Periodic minorants for the fluxonium potential 2φ² − 2 cos φ − 0.2 cos 2φ

A Josephson junction shunted by an inductor, at zero flux, has H = 4n² + V in units of its charging energy, with V = 2φ² − 2 cos φ − 0.2 cos 2φ. Here n = −i d/dφ, and φ runs over the whole line. Bound the two lowest levels, E₀ and E₁.

Bounds, including those on π² and E₁ − E₀, are rounded outwards (lower ones down, upper ones up). Gaps come from the printed numbers.

Replacing the cosines by −2.2 leaves an oscillator of frequency √32, so E₀ ≥ 0.62 and E₁ ≥ 6.28. To do better, take a whole number M, put z = cos(φ/M), and keep the first J of the positive terms in φ² = M²[2(1 − z) + (1/3)(1 − z)² + (4/45)(1 − z)³ + …], for |φ| ≤ πM. Neumann cuts at ±πM only lower the levels, so in each parity the lesser of the inner level and the least V outside is a lower bound. With M = 2, V > 76.2 outside, as π² > 9.8, and J = 1 gives V ≥ −1.6z⁴ − 2.4z² − 16z + 17.8 inside. The inner problem's lowest even and odd states ψ have the sign of a factor G, so μₜ = ∫zᵗGψ dφ are moments of a positive measure (Handy and Bessis). Write (H − E)Gh(z) = GR, with primes for d/dz. Then ∫GRψ dφ = 0 is their recursion.
For E₀, with G = 1 and μ₀ = 1:
  R = (z² − 1)h″ + zh′ + (−1.6z⁴ − 2.4z² − 16z + 17.8 − E)h
  −1.6μₜ₊₄ − 2.4μₜ₊₂ − 16μₜ₊₁ + [0.2(5t² + 89) − E]μₜ − t(t − 1)μₜ₋₂ = 0
  μ₄ = 11.125 − 0.625E − 10μ₁ − 1.5μ₂
  μ₅ = 11.75μ₁ − 0.625Eμ₁ − 10μ₂ − 1.5μ₃
  μ₆ = (−287 + 15E + 240μ₁ + 254μ₂ − 10Eμ₂ − 160μ₃)/16
At E = 1,
  h = z⁴ − z³ + z² − 0.4z + 0.21
  h′ = 4z³ − 3z² + 2z − 0.4
  h″ = 12z² − 6z + 2
  R = −1.6z⁸ + 1.6z⁷ − 4z⁶ − 12.96z⁵ + 46.064z⁴ − 40.84z³ + 14.696z² − 4.48z + 1.528
R is positive for −1 < z < 1. As h > 0 too, the local energy E + R/h exceeds E, and E₀ > 1 (Barta).
For E₁, with G = sin(φ/4) and μ₀ = 1:
  R = (z² − 1)h″ + (2z + 1)h′ + (−1.6z⁴ − 2.4z² − 16z + 18.05 − E)h
  −1.6μₜ₊₄ − 2.4μₜ₊₂ − 16μₜ₊₁ + [0.05(20t² + 20t + 361) − E]μₜ + tμₜ₋₁ − t(t − 1)μₜ₋₂ = 0
  μ₄ = (361 − 20E − 320μ₁ − 48μ₂)/32
  μ₅ = (20 + 401μ₁ − 20Eμ₁ − 320μ₂ − 48μ₃)/32
  μ₆ = (−1163 + 60E + 1040μ₁ + 1106μ₂ − 40Eμ₂ − 640μ₃)/64
At E = 7.73,
  h = z⁶ + z⁴ + 1.1z³ + 1.2z² + 0.52z + 0.2
  h′ = 6z⁵ + 4z³ + 3.3z² + 2.4z + 0.52
  h″ = 30z⁴ + 12z² + 6.6z + 2.4
  R = −1.6z¹⁰ − 4z⁸ − 17.76z⁷ + 48z⁶ − 13.472z⁵ − 20.48z⁴ + 8.104z³ + 2.084z² − 0.9936z + 0.184
R is positive for −1 < z < 1, with minimum 0.016 at z ≈ 0.694. Also h > 0, so E₁ > 7.73.

The table has the best bounds found for other M and J too, each with an exactly checked h. Diagonalization guides the choice of M, E and the highest moment, and the times leave out the lower orders run first. The gap is from E₀'s lower bound to its best upper bound, which is given below, relative to E₁ − E₀ ≈ 6.76.

M | J | highest moment in either parity | E₀ ≥ | E₁ ≥ | gap | seconds
2 | 1 | 16 | 1.277 | 7.82 | 0.0068 | 0.2
2 | 2 | 16 | 1.3189 | 8.049 | 6.3×10⁻⁴ | 0.3
3 | 1 | 20 | 1.303 | 7.97 | 0.0030 | 0.4
3 | 3 | 24 | 1.323073 | 8.08219 | 9.7×10⁻⁶ | 0.7
4 | 4 | 32 | 1.32313795 | 8.0828607 | 1.1×10⁻⁷ | 2
5 | 8 | 32 | 1.32313847 | 8.0828682 | 3.4×10⁻⁸ | 2

For M = 3 and J = 3 the potential is −6.4z⁶ + 9.6z⁴ − 9.6z³ + 7.2z² − 46.8z + 43.8. Moments up to z⁸, z¹², z¹⁶, z²⁰ and z²⁴ give E₀ ≥ 0.05, 1.278, 1.32234, 1.323065 and 1.323073.

From above, a Gaussian of variance v, and φ times it, have the energies
  1/v + 2v − 2 exp(−0.5v) − 0.2 exp(−2v)
  3/v + 6v − 2(1 − v) exp(−0.5v) − 0.2(1 − 4v) exp(−2v)

oscillator states of each parity | v | E₀ ≤ | E₁ ≤
1 | 0.5 | 1.369 | 8.30
4 | 0.5 | 1.3231424 | 8.082914
12 | 0.5 | 1.32313870 | 8.0828705
45 | 0.3 | 1.32313870 | 8.0828705

So the best bounds put the transition energy E₁ − E₀ in [6.75972950, 6.75973203].